Ground state of a quantum graph with two independent loops and six Dirichlet ends

The wires are AB, BC, BE, BF, EF, CO, CO, DO of length 1; AD, BD, AO, EO, FO of length 3. On each, the Hamiltonian is −d²/dx². At an end marked O, ψ = 0. At the vertices A to F, ψ is continuous and its outgoing slopes add up to zero. Bound the lowest level λ₁.

Bounds are rounded outwards (lower ones down, upper ones up), and the tabulated energies are rounded up. Gaps come from the printed bounds.

The total length is 23, and every point has two routes to O that share no wire, so rearrangement onto an interval gives λ₁ ≥ π²/529 ≥ 0.0186.

The torsion function w solves −w″ = 1. Its vertex values, named after the vertices, obey Σ(own − neighbour's)/ℓ = Σℓ/2, summed over a vertex's wires, of lengths ℓ:

10A − 6B − 2D = 21
−6A + 26B − 6C − 2D − 6E − 6F = 21
−2B + 6C = 3
−2A − 2B + 10D = 21
−6B + 14E − 6F = 15
−6B − 6E + 14F = 15

So (A, B, C, D, E, F) = (1731, 1620, 664, 1191, 1680, 1680)/248.

wire | ℓ | w, with x from the first end | maximum | ∫w | ∫w²
AB | 1 | 1731/248 + 13x/248 − x²/2 | 6.981 at x = 13/248 | 6.839 | 46.795
AD | 3 | 1731/248 + 24x/31 − x²/2 | 7.280 at x = 24/31 | 19.923 | 133.837
BC | 1 | 405/62 − 104x/31 − x²/2 | 6.532 at B | 4.688 | 23.219
BD | 3 | 405/62 + 229x/248 − x²/2 | 6.959 at x = 229/248 | 19.252 | 124.632
BE | 1 | 405/62 + 23x/31 − x²/2 | 6.807 at x = 23/31 | 6.737 | 45.387
BF | 1 | 405/62 + 23x/31 − x²/2 | 6.807 at x = 23/31 | 6.737 | 45.387
EF | 1 | 210/31 + x/2 − x²/2 | 6.899 at x = 1/2 | 6.858 | 47.027
AO | 3 | 1731/248 − 205x/248 − x²/2 | 6.980 at A | 12.720 | 66.448
CO | 1 | 83/31 − 135x/62 − x²/2 | 83/31 at C | 1.422 | 2.621
CO | 1 | 83/31 − 135x/62 − x²/2 | 83/31 at C | 1.422 | 2.621
DO | 1 | 1191/248 − 1067x/248 − x²/2 | 4.802 at D | 2.485 | 8.096
EO | 3 | 210/31 − 47x/62 − x²/2 | 210/31 at E | 12.411 | 63.157
FO | 3 | 210/31 − 47x/62 − x²/2 | 210/31 at F | 12.411 | 63.157

For a positive function, the least value of −w″/w is a lower bound (Barta), so λ₁ ≥ 1/max w ≥ 0.1373. As a trial state, w gives λ₁ ≤ ∫w/∫w² ≈ 113.905/672.384, at most 0.1695.

Grounding one more vertex (ψ = 0 there) gives a lowest level of at most λ₂. The new torsion function peaks at 4.604 for A, 15/4 for B, 6.534 for C, 5.888 for D, 5.342 for E and 5.342 for F. With B grounded it has A = 21/8, C = 1/2, D = 21/8, E = 15/8, F = 15/8 and peaks on AD, so Barta gives λ₂ ≥ 0.266.

The energy of w is 113.905/672.384 ≈ 0.1694, and its variance is 23/672.384 − 0.1694² ≈ 0.00551. Temple's bound is 0.1694 − 0.00551/(0.266 − 0.1694), so λ₁ ≥ 0.1123, no better than Barta's 0.1373. Each further step solves −v″ = w and replaces w by v. The table gives its energy and variance, and Temple's bound both with λ₂ ≥ 0.266 and with λ₂ ≥ 0.43, which an exact count of levels proves.

step | upper | variance | lower, with 0.266 | with 0.43 | smaller gap/upper | time so far
1 | 0.16941 | 0.00551 | 0.1123 | 0.1482 | 13% | <1 ms
2 | 0.16753 | 2.9×10⁻⁵ | 0.16723 | 0.16741 | 0.072% | 3 ms
3 | 0.16749006 | 1.24×10⁻⁶ | 0.1674774 | 0.1674853 | 0.0028% | 4 ms
4 | 0.167486661 | 1.53×10⁻⁷ | 0.16748510 | 0.16748607 | 0.00035% | 6 ms